Foreseeing from small pieces where a 2-RDM bound needs help: 10 electrons in 8 orbitals of the cation O[CH+]OO with its O4–H7 bond stretched to 1.10 Å

The cation CH₃O₃⁺ (SMILES O[CH+]OO, with its heavy atoms numbered from the left), with its O4–H7 bond stretched from 0.98 to 1.10 Å. Bond lengths in Å: O1–C 1.25; C–O3 1.26; O3–O4 1.40. We keep 10 electrons in 8 localized RHF/cc-pVDZ orbitals, and freeze the other 22. Filled in the mean field: 1 = sp(O4), 2 = σ(O3–O4), 3 = sp(O3), 4 = σ(O4–H7), 5 = π(C–O3). Empty: 6 = π*(O1–C–O3), 7 = σ*(O4–H7), 8 = σ*(O3–O4).

H = Σ h_pq E_pq + ½ Σ (pq|rs)(E_pq E_rs − δ_qr E_ps), where E_pq = a_p†a_q + b_p†b_q, and a and b annihilate up and down electrons. Our bounds are for this finite model, defined by these rounded integrals, with h_pq = h_qp, (pq|rs) = (qp|rs) = (rs|pq) and all others zero. Repulsion integrals under 15 were replaced by their mean field. All energies are in millihartree.
h11 = −5466, h22 = −6210, h33 = −5651, h44 = −5329, h55 = −5197, h66 = −3212, h77 = −3812, h88 = −5430, h12 = −266, h13 = 33, h14 = −333, h17 = 23, h18 = 265, h23 = −266, h24 = −268, h27 = 18, h28 = −109, h34 = −57, h38 = −235, h47 = −775, h48 = 142, h56 = −779, h78 = −22
(11|11) = 909, (11|22) = 531, (11|33) = 297, (11|44) = 582, (11|55) = 310, (11|66) = 242, (11|77) = 481, (11|88) = 616, (22|22) = 777, (22|33) = 579, (22|44) = 496, (22|55) = 570, (22|66) = 347, (22|77) = 400, (22|88) = 714, (33|33) = 918, (33|44) = 312, (33|55) = 683, (33|66) = 386, (33|77) = 271, (33|88) = 546, (44|44) = 836, (44|55) = 296, (44|66) = 212, (44|77) = 666, (44|88) = 555, (55|55) = 707, (55|66) = 441, (55|77) = 257, (55|88) = 522, (66|66) = 547, (66|77) = 190, (66|88) = 323, (77|77) = 651, (77|88) = 443, (88|88) = 730
(12|12) = 34, (14|14) = 28, (17|17) = 34, (18|18) = 68, (23|23) = 38, (24|24) = 24, (25|25) = 31, (28|28) = 220, (35|35) = 78, (36|36) = 21, (38|38) = 43, (47|47) = 170, (48|48) = 35, (56|56) = 92, (58|58) = 21, (78|78) = 17
(11|17) = −51, (11|18) = 18, (11|27) = −28, (11|28) = −181, (11|38) = 39, (11|47) = 168, (11|48) = 26, (11|56) = 32, (11|78) = 44, (22|12) = 42, (22|17) = −20, (22|18) = −73, (22|23) = 43, (22|24) = 38, (22|28) = 46, (22|38) = 50, (22|47) = 110, (22|48) = −39, (22|56) = 113, (33|18) = −52, (33|23) = 15, (33|24) = 22, (33|28) = 190, (33|47) = 29, (33|48) = −24, (33|56) = 158, (44|14) = 46, (44|17) = 46, (44|18) = 23, (44|23) = 20, (44|24) = 17, (44|27) = 17, (44|28) = −150, (44|38) = 36, (44|47) = 112, (44|56) = 41, (55|18) = −50, (55|28) = 169, (55|47) = 37, (55|48) = −22, (55|56) = 128, (66|18) = −25, (66|28) = 71, (66|47) = 26, (66|56) = −45, (77|14) = 18, (77|17) = 42, (77|18) = 16, (77|27) = 18, (77|28) = −107, (77|38) = 27, (77|56) = 32, (88|12) = 26, (88|18) = −46, (88|23) = 25, (88|24) = 27, (88|28) = −22, (88|38) = 41, (88|47) = 142, (88|48) = −25, (88|56) = 103
(12|14) = −15, (12|17) = −18, (12|18) = −44, (12|28) = −20, (14|17) = 24, (14|18) = 23, (14|47) = 23, (17|18) = 24, (18|24) = −15, (18|48) = 22, (23|28) = 15, (23|38) = 37, (24|47) = 15, (24|48) = −27, (24|78) = −16, (25|35) = 20, (25|58) = 24, (28|47) = −65, (28|56) = 53, (35|36) = 38, (48|78) = 21

We want to raise a lower bound on the energy E of the lowest singlet. In a large molecule, trying every condition would be too slow. Can small pieces of it, as in the method of increments, tell us which to add? The variational 2-RDM (two-electron reduced density matrix) lower bound, or bootstrap, is a semidefinite program. Its unknowns are the one- and two-body moments (expectation values), and it minimizes ⟨H⟩ under conditions that the true state meets. The moments that it finds, the minimizer, need not be those of any state. They can be taken real, and averaged over spin rotations and the changes of orbitals' signs that leave H unchanged. We start with the sum rules ⟨N⟩ = 10, ⟨E_pq N⟩ = 10⟨E_pq⟩ and ⟨S²⟩ = 0, and with ⟨O†O⟩ ≥ 0 for every O that removes two electrons (the P condition), adds two (Q) or moves one (G). At each step we try several further conditions, and keep the cheapest that gains at least nine tenths as much as the best.

For orbital 1, say, α1 = a1†a1, β1 = b1†b1, α1′ = 1 − α1, n1 = E11, m1 = 2 − n1, S1 is its spin, and z1, s1 and d1 project on zero, single and double occupation. A configuration lists the number of electrons in each orbital. The upper bound comes from a trial state, here the lowest singlet eigenvector, at −33472.966. Its main configurations, with their weights rounded down, are 22222000 95.3%, 20222002 1.6%, 22202020 0.96%, 22220200 0.52%, 21221101 0.33%, 21212011 0.29%. Numbers are computed in floating point unless they are called proved. Proved bounds are rounded outwards. Unproved energies and gains can be off by 1 in their last digit, as we round them so that they add up. Working uses the printed numbers, an expectation value given without working uses the unrounded moments, and a 0 may be a small number rounded.

We group each empty orbital with the filled one with which it has the largest exchange integral (pq|pq), which gives {1}, {2,8}, {3}, {4,7} and {5,6}. A piece is a few of these groups, with the other orbitals frozen at their mean-field occupations. P, Q and G are exact for two electrons or two holes, so the error starts with pairs of groups. We compare them with the lowest singlet of each such piece that has two to four empty orbitals.
piece | filled orbitals | largest integral that excites both | gap
{2,4,7,8} | σ(O3–O4) and σ(O4–H7) | (28|47) = −65 | 1.307
{2,5,6,8} | σ(O3–O4) and π(C–O3) | (28|56) = 53 | 0.588
{4,5,6,7} | σ(O4–H7) and π(C–O3) | none | 0.014
If these errors simply added, the whole bound's would be 1.909.

Step 1. P, Q and G give −33478.737, which leaves a gap of 5.771. We show a few of the moments, rounded, in units of 10⁻⁴. We mostly pick ones that differ a lot from the trial state's, or that a test below depends on.
moment | meaning | trial state | minimizer
z5 | π(C–O3) empty | 57 | 75
m4n8 | holes in σ(O4–H7) times electrons in σ*(O3–O4) | 58 | 402
m5n6 | holes in π(C–O3) times electrons in π*(O1–C–O3) | 270 | 338
n6n8 | electrons in π*(O1–C–O3) times electrons in σ*(O3–O4) | 45 | 254
n7n8 | electrons in σ*(O4–H7) times electrons in σ*(O3–O4) | 52 | 396
S5·S6 | spin correlation of π(C–O3) and π*(O1–C–O3) | −37 | −41
E74² | a pair from σ(O4–H7) to σ*(O4–H7) | −1987 | −2134
Against the trial state, the minimizer changes the terms of H that move no electrons by +10.19. Among the others, it saves most on moving a pair from σ(O4–H7) to σ*(O4–H7) (−2.50), then an electron from sp(O4) to σ(O4–H7) (−1.45), then a pair from σ(O3–O4) to σ*(O3–O4) (−1.43).
With K = n6 + n7 + n8 electrons excited, ⟨K(K − 1)⟩/⟨K⟩ would be 1 for double excitations alone. It is 1.04 in the trial state and 2.08 in the minimizer, whose excitations come in larger bunches.

To find the numbered tests, we scan thousands of simple inequalities at the minimizer, and pick a few that it breaks, favouring short ones with a large estimated gain.

(1) An odd number of electrons in π*(O1–C–O3) leaves a net spin. With Y = n6 − 1 and T = 2 S5 + S6, Y + 2Tz is odd, so its square is at least 1, and averaging over rotations gives 3Y² + 4T² ≥ 3.
⟨Y²⟩ = ⟨1 − n6 + 2 d6⟩ = 10000 − 214 + 2(71) = 9928
⟨T²⟩ = ⟨3 s5 + ¾ s6 + 4 S5·S6⟩ = 3(47) + ¾(72) + 4(−41) = 31
⟨3Y² + 4T² − 3⟩ = 3(9928) + 4(31) − 30000 = −92, which is impossible. The trial state gives 0.6.

Erdahl's T2 condition is ⟨O†O + OO†⟩ ≥ 0 for any sum O of products of a creator followed by two annihilators. The three-body terms cancel.
(2) This tests the amplitude for moving a pair from π(C–O3) to σ*(O3–O4) with the T2 operators u = E85a6, v = E86a5 and w = E58a6, writing (u,v) for ⟨u†v + vu†⟩.
(u,u) = ⟨n6 − ½ m5n6 + ½ m5n8 − ½ n6n8 − 2 S5·S8⟩ = 214 − ½(338) + ½(200) − ½(254) − 2(6) = 6
(v,v) = ⟨n6 − ½ m5n6 + ½ m5n8 − ½ n6n8 − 2 S6·S8⟩ = 214 − ½(338) + ½(200) − ½(254) − 2(−5) = 28
(w,w) = ⟨2 − m5 − n6 − n8 + ½ m5n6 + ½ m5n8 + ½ n6n8 − 2 S5·S8⟩ = 20000 − 197 − 214 − 555 + ½(338) + ½(200) + ½(254) − 2(6) = 19418
(u,v) = ⟨−½ n6 + ¼ m5n6 − ¼ m5n8 + ¼ n6n8 − S5·S6 + S5·S8 + S6·S8⟩ = −½(214) + ¼(338) − ¼(200) + ¼(254) − (−41) + 6 + (−5) = 33
(u,w) = ⟨E85²⟩ = −522
(v,w) = ⟨−½ E85²⟩ = −½(−522) = 261
For O = 20u − 12v + w, (O,O) = 400(6) + 144(28) + 19418 − 480(33) + 40(−522) − 24(261) = −17134, which is impossible. The trial state gives 11987.

T1 is like T2, but for products of three annihilators. Braces limit O to some orbitals. Doublet or quartet limits O to that spin. We can ask that a few orbitals have a positive reduced density matrix, with only the electron numbers and spins that the other orbitals can complete. Its higher moments are new unknowns, shared with any other condition on those orbitals.
A condition's cost is its number of Lagrange multipliers: one for an equation or inequality, and r(r + 1)/2 for each spin block with r rows, which makes 6304 for P, Q and G. Its gain is the rise in the bound when we add it and solve again. Its gain in its piece is defined in the same way, for the piece made of its own orbitals, with the conditions kept so far that lie there.
condition | cost | gain in its piece | gain
T1 on {2,5,6,8} | 220 | 0.386 | 0.215
quartet T2 on {2,4,7,8} | 300 | 1.190 | 0.711
quartet T2 on {4,5,6,7} | 300 | 0.001 | 0.112
density matrix of {2,4,7,8} | 902 | 1.307 | 1.858
density matrix of {2,5,6,8} | 902 | 0.588 | 0.906
density matrix of {4,5,6,7} | 902 | 0.014 | 0.141
We keep the density matrix of {2,4,7,8}, and the gap falls to 3.913.

Step 2.
moment | meaning | trial state | minimizer
z5 | π(C–O3) empty | 57 | 74
m1n6 | holes in sp(O4) times electrons in π*(O1–C–O3) | 3 | 145
m5n6 | holes in π(C–O3) times electrons in π*(O1–C–O3) | 270 | 331
n6n8 | electrons in π*(O1–C–O3) times electrons in σ*(O3–O4) | 45 | 232
E81² | a pair from sp(O4) to σ*(O3–O4) | −707 | −883
⟨K(K − 1)⟩/⟨K⟩ is 1.56, against 1.04 in the trial state.

The negative eigenvalues of the whole T1 matrix, over spin orbitals, add up to −485 in those units, with most weight on products of the orbitals 166 (11%), 167 (10%), 588 (9%) and 258 (7%). Those of T2 add up to −3999, led by 5†16 (5%), 8†16 (3%), 6†28 (2%) and 2†16 (2%).

(3) W = 3 S5·S6 − S5·S8 vanishes unless π(C–O3) has an unpaired electron. If only orbital 6 has one too, W ≥ −9/4, and if only 8 has, W ≥ −¼. If both have, W is ½ in the quartet and −½ ± ½√13 in the doublets. So, rounding down, W ≥ −(19/8) s5.
⟨(19/8) s5 + 3 S5·S6 − S5·S8⟩ = (19/8)(44) + 3(−39) − 5 = −17.5, which is impossible. The trial state gives 5.7.

(4) This tests the amplitude for moving a pair from σ(O3–O4) to σ*(O3–O4) with the T1 operators u = a5a6b6, v = a5a8b8 and w = a2b2a5.
(u,u) = ⟨α5α6β6 + α5′α6′β6′⟩ = ⟨½ m5 + d6 − ½ m5n6⟩ = ½(191) + 69 − ½(331) = −1, which is already impossible
(v,v) = ⟨α5α8β8 + α5′α8′β8′⟩ = ⟨½ m5 + d8 − ½ m5n8⟩ = ½(191) + 228 − ½(216) = 215.5
(w,w) = ⟨α2β2α5 + α2′β2′α5′⟩ = ⟨1 − m2 − ½ m5 + z2 + ½ m2m5⟩ = 10000 − 437 − ½(191) + 174 + ½(58) = 9670.5
(u,v) = ⟨a8†b8†b6a6⟩ = ⟨½ E86²⟩ = ½(37) = 18.5
(u,w) = ⟨a6†b6†b2a2⟩ = ⟨½ E62²⟩ = ½(108) = 54
(v,w) = ⟨a8†b8†b2a2⟩ = ⟨½ E82²⟩ = ½(−2567) = −1283.5
For O = 16u − 7v − w, (O,O) = 256(−1) + 49(215.5) + 9670.5 − 224(18.5) − 32(54) + 14(−1283.5) = −3867, which is impossible. The trial state gives 2908.

condition | cost | gain in its piece | gain
T1 on {4,5,6,7} | 220 | 0.001 | 0.008
quartet T2 on {2,4,7,8} | 300 | 0.000 | 0.000
quartet T2 on {2,5,6,8} | 300 | 0.386 | 0.237
T1 on {1,2,5,6,8} | 875 | 0.782 | 0.490
density matrix of {2,5,6,8} | 902 | 0.588 | 0.937
density matrix of {4,5,6,7} | 902 | 0.014 | 0.172
quartet T2 on {1,2,5,6,8} | 1275 | 1.080 | 0.522
The last addition has cut the gain of quartet T2 on {2,4,7,8} from 0.711 to 0.000. We keep the density matrix of {2,5,6,8}, and the gap falls to 2.976.

Step 3.
moment | meaning | trial state | minimizer
m1n6 | holes in sp(O4) times electrons in π*(O1–C–O3) | 3 | 67
m1n7 | holes in sp(O4) times electrons in σ*(O4–H7) | 38 | 72
m4n7 | holes in σ(O4–H7) times electrons in σ*(O4–H7) | 457 | 493
n6n7 | electrons in π*(O1–C–O3) times electrons in σ*(O4–H7) | 4 | 78
E82E74 | electrons from σ(O3–O4) to σ*(O3–O4) and from σ(O4–H7) to σ*(O4–H7) | 1081 | 1167
⟨K(K − 1)⟩/⟨K⟩ is 1.35, against 1.04 in the trial state.

(5) An odd number of electrons in sp(O4), σ(O4–H7) and σ*(O4–H7) leaves a net spin. With Y = m1 + m4 − n7 − 1 and T = S1 + S4 + S7, Y + 2Tz is odd, so 3Y² + 4T² ≥ 3.
⟨Y²⟩ = ⟨1 − m1 − m4 + 3 n7 + 2 z1 + 2 z4 + 2 d7 + 2 m1m4 − 2 m1n7 − 2 m4n7⟩ = 10000 − 87 − 274 + 3(289) + 2(28) + 2(111) + 2(121) + 2(28) − 2(72) − 2(493) = 9952
⟨T²⟩ = ⟨¾ s1 + ¾ s4 + ¾ s7 + 2 S1·S4 + 2 S1·S7 + 2 S4·S7⟩ = ¾(32) + ¾(52) + ¾(47) + 2(−5) + 2(−1) + 2(−31) = 24.25
⟨3Y² + 4T² − 3⟩ = 3(9952) + 4(24.25) − 30000 = −47, which is impossible. The trial state gives 17.6.

T2′ extends T2 by letting each of its two squares add its own single annihilators, on any of the same orbitals, to O.
From here on, if no candidate gains much, we also try T2′ on one or two pieces of three groups, which we pick by an estimate on the whole molecule.
condition | cost | gain in its piece | gain
quartet T2 on {1,2,5,6,8} | 1275 | 0.096 | 0.006
quartet T2 on {1,4,5,6,7} | 1275 | 0.001 | 0.087
T2′ on {2,5,6,8} | 2928 | 0.000 | 0.000
T2′ on {4,5,6,7} | 2928 | 0.013 | 0.000
T2′ on {1,2,4,7,8} | 10455 | 0.668 | 1.112
T2′ on {2,4,5,6,7,8} | 30201 | 0.635 | 0.304
We keep T2′ on {1,2,4,7,8}, and the gap falls to 1.864.

Step 4.
moment | meaning | trial state | minimizer
m3n7 | holes in sp(O3) times electrons in σ*(O4–H7) | 2 | 35
m4n6 | holes in σ(O4–H7) times electrons in π*(O1–C–O3) | 4 | 38
n6n7 | electrons in π*(O1–C–O3) times electrons in σ*(O4–H7) | 4 | 47
E82E65 | electrons from σ(O3–O4) to σ*(O3–O4) and from π(C–O3) to π*(O1–C–O3) | −1153 | −1241
E82E74 | electrons from σ(O3–O4) to σ*(O3–O4) and from σ(O4–H7) to σ*(O4–H7) | 1081 | 1151
Against the trial state, the minimizer changes the terms of H that move no electrons by +5.43. Among the others, it saves most on moving two electrons from σ(O3–O4) and π(C–O3) to π*(O1–C–O3) and σ*(O3–O4) (−0.93), then two electrons from σ(O3–O4) and σ(O4–H7) to σ*(O4–H7) and σ*(O3–O4) (−0.91), then a pair from σ(O3–O4) to σ*(O3–O4) (−0.86).
⟨K(K − 1)⟩/⟨K⟩ is 1.24, against 1.04 in the trial state.

The negative eigenvalues of T1 add up to −119, led by 278 (16%), 378 (11%), 456 (9%) and 377 (8%). Those of T2 add up to −1073, led by 4†37 (3%), 1†37 (3%), 7†56 (2%) and 3†14 (2%).

condition | cost | gain in its piece | gain
T1 on {2,5,6,8} | 220 | 0.000 | 0.000
T1 on {4,5,6,7} | 220 | 0.001 | 0.001
quartet T2 on {1,2,5,6,8} | 1275 | 0.096 | 0.003
quartet T2 on {1,4,5,6,7} | 1275 | 0.001 | 0.006
quartet T2 on {2,3,5,6,8} | 1275 | 0.029 | 0.013
T2′ on {2,4,7,8} | 2928 | 0.000 | 0.000
T2′ on {2,3,5,6,8} | 10455 | 0.102 | 0.173
T2′ on {2,4,5,6,7,8} | 30201 | 0.635 | 0.184
We keep T2′ on {2,3,5,6,8}, and the gap falls to 1.691.

Step 5.
moment | meaning | trial state | minimizer
m3n7 | holes in sp(O3) times electrons in σ*(O4–H7) | 2 | 35
m5n6 | holes in π(C–O3) times electrons in π*(O1–C–O3) | 270 | 293
n6n7 | electrons in π*(O1–C–O3) times electrons in σ*(O4–H7) | 4 | 44
E82E65 | electrons from σ(O3–O4) to σ*(O3–O4) and from π(C–O3) to π*(O1–C–O3) | −1153 | −1243
E82E74 | electrons from σ(O3–O4) to σ*(O3–O4) and from σ(O4–H7) to σ*(O4–H7) | 1081 | 1150
⟨K(K − 1)⟩/⟨K⟩ is 1.22, against 1.04 in the trial state.

(6) An odd number of electrons in π(C–O3), π*(O1–C–O3) and σ*(O4–H7) leaves a net spin. With Y = m5 − n6 + n7 − 1 and T = S5 + S6 + S7, Y + 2Tz is odd, so 3Y² + 4T² ≥ 3.
⟨Y²⟩ = ⟨1 − m5 + 3 n6 − n7 + 2 z5 + 2 d6 + 2 d7 − 2 m5n6 + 2 m5n7 − 2 n6n7⟩ = 10000 − 180 + 3(182) − 284 + 2(61) + 2(60) + 2(116) − 2(293) + 2(19) − 2(44) = 9920
⟨T²⟩ = ⟨¾ s5 + ¾ s6 + ¾ s7 + 2 S5·S6 + 2 S5·S7 + 2 S6·S7⟩ = ¾(59) + ¾(62) + ¾(51) + 2(−44) + 2(0) + 2(−2) = 37
⟨3Y² + 4T² − 3⟩ = 3(9920) + 4(37) − 30000 = −92, which is impossible. The trial state gives 22.

condition | cost | gain in its piece | gain
quartet T2 on {2,5,6,8} | 300 | 0.000 | 0.000
T1 on {2,3,5,6,8} | 875 | 0.000 | 0.000
density matrix of {4,5,6,7} | 902 | 0.014 | 0.032
T2′ on {2,4,7,8} | 2928 | 0.000 | 0.000
T2′ on {1,2,5,6,8} | 10455 | 0.237 | 0.025
T2′ on {2,3,4,7,8} | 10455 | 0.088 | 0.054
T2′ on {3,4,5,6,7} | 10455 | 0.013 | 0.018
T2′ on {2,4,5,6,7,8} | 30201 | 0.635 | 0.147
We keep T2′ on {2,4,5,6,7,8}, and the gap falls to 1.544.

At four of the five steps, a condition with the largest gain in its piece also gained most in the whole. These five additions cost 52915. Leaving out each addition in turn would lose 0.002, 0.014, 1.013, 0.136 and 0.147. For comparison, P, Q and G would leave 3.143 with all of T1 at a cost of 15792, or 0.185 with all of T2′ at a cost of 164856.

For the conditions that we kept, the Lagrange multipliers write H as a constant plus terms with nonnegative expectation values (a sum-of-squares certificate, too long to print). Rounding them and the trial state, checking in exact arithmetic and rounding the result outwards proves −33474.510 ≤ E ≤ −33472.965.
Evaluating the certificate in the trial state shows where the remaining gap is, rounded so as to add up: 0.037 in P, 0.124 in Q, 0.776 in G, 0.006 in the density matrix of {2,4,7,8}, 0.021 in the density matrix of {2,5,6,8}, 0.194 in T2′ on {1,2,4,7,8}, 0.149 in T2′ on {2,3,5,6,8} and 0.237 in T2′ on {2,4,5,6,7,8}.